Band bottom of a tetragonal array of quantum dots with space group P4/nmm

A particle in the infinite continuum has H = −∇²/(4π²) + V. The cell is spanned by perpendicular vectors of lengths 1, 1 and 0.8. With centres in fractional coordinates, V = −0.5 in cubes of side 0.36 (parallel to the axes) centred at (1/4, 1/4, 0.15) and (3/4, 3/4, 0.85); and V = 0 elsewhere. Bound its least energy E₀.

Bounds are rounded outwards (lower ones down, upper ones up), and each term in a sum's upper bound is rounded up. Percentage widths come from the printed numbers.

The cubes fill f = 2×0.36³/0.8 ≈ 0.11664 of the cell. So ⟨V⟩ ≈ −0.058320, its variance is σ² ≈ 0.025759, and −0.5 ≤ E₀ ≤ −0.05832. Wave vectors are listed in the reciprocal basis, so exp(2πi G·r) is periodic for integers G = (h, j, l), and |G|² = h² + j² + 1.5625l². The ground state is periodic, and every wave but the constant has kinetic energy t = |G|² ≥ 1. Temple's bound is ⟨V⟩ − σ²/(1 − 0.5 − ⟨V⟩) ≥ −0.1045. Capping all those t at 1 lowers H to 1 + V minus the projector on the constant. So E is a lower bound if 1 + V − E is positive, with harmonic mean at least 1. At E = −0.0976 that mean is 1/(0.11664/0.5976 + 0.88336/1.0976) ≈ 1.000009.

The Fourier coefficients are V(G) = V f F S, where F is the product of sin x/x at x = π × side × each Cartesian component of G, and S is the mean of exp(−2πi G·r) over the centres. Let w sum |V(G)|² over a set of equivalent G, so that by Parseval the w total σ². Among the first shells, it vanishes for (1, 0, 0) and (2, 1, 0). Off the constant, H ≥ t − 0.5, so by the Schur complement any E below 0.5 with Σ w/(t − 0.5 − E) ≤ ⟨V⟩ − E is a lower bound. Try E = −0.06829, with F and w calculated from unrounded values:

G | count | t | F | S | w | w/(t − 0.43171) ≤
(0, 0, 1) | 2 | 1.5625 | 0.699 | 0.588 | 0.001147 | 0.001015
(1, 1, 0) | 4 | 2 | 0.640 | −1 | 0.005574 | 0.003555
(1, 0, 1) | 8 | 2.5625 | 0.559 | −0.809 | 0.005564 | 0.002612
(1, 1, 1) | 8 | 3.5625 | 0.447 | −0.588 | 0.001880 | 0.000601
(2, 0, 0) | 4 | 4 | 0.341 | −1 | 0.001579 | 0.000443
(2, 0, 1) | 8 | 5.5625 | 0.238 | −0.588 | 0.000532 | 0.000104

The remaining 0.009483, or 37% of σ², has t ≥ 6.25 and adds at most 0.001630. The total, 0.009960, is under ⟨V⟩ − E ≥ 0.009969, so E₀ ≥ −0.06829, which beats −0.0976.

Now keep all waves below t = Λ, and write [g] for a function's matrix in them. Schur's bound subtracts ([V²] − [V]²)/(Λ − 0.5 − E) from [V]. Capping the kinetic energy at Λ replaces [V] by [1/(Λ + V − E)]⁻¹ − Λ + E, since a positive g is at least [1/g]⁻¹. Either way, E is a lower bound if t plus that matrix has no eigenvalue below E.

waves | Λ | Ritz (upper) | Schur | capped | width/(⟨V⟩ − E₀) | time
1 | 1 | −0.058 | −0.102 | −0.098 | 496% | 3 ms
19 | 3.56 | −0.0644 | −0.0697 | −0.0693 | 61% | 5 ms
47 | 6.25 | −0.0657 | −0.0678 | −0.0677 | 25% | 6 ms
153 | 13 | −0.06616 | −0.06686 | −0.06685 | 8.6% | 29 ms
395 | 24.25 | −0.06633 | −0.06659 | −0.06658 | 3.1% | 0.2 s
1011 | 45 | −0.066382 | −0.066482 | −0.066482 | 1.2% | 2.5 s

So −0.066482 ≤ E₀ ≤ −0.066382. The table's percentages take ⟨V⟩ − E₀ as 0.008062. From 153 waves on, the width falls about as Λ^−1.6. The Ritz state has kinetic energy 0.0090, and 15% of its weight in the cubes, which fill 12%.

Second-order perturbation theory has Σw/t ≈ 0.000734 + 0.002787 + 0.002171 + 0.000528 + 0.000395 + 0.000096, plus at most 0.001518. Its energy, in [−0.06655, −0.06503], isn't placed on either side of E₀ by these bounds.

At other strengths:

V scaled by | ⟨V⟩ | capped, one wave | E₀ from 395 waves
−1 | 0.05832 | 0.03994 | [0.05173, 0.05192]
0.25 | −0.01458 | −0.01636 | [−0.015053, −0.015039]
1 | −0.05832 | −0.09760 | [−0.06658, −0.06633]
4 | −0.23328 | −1.19519 | [−0.4248, −0.4185]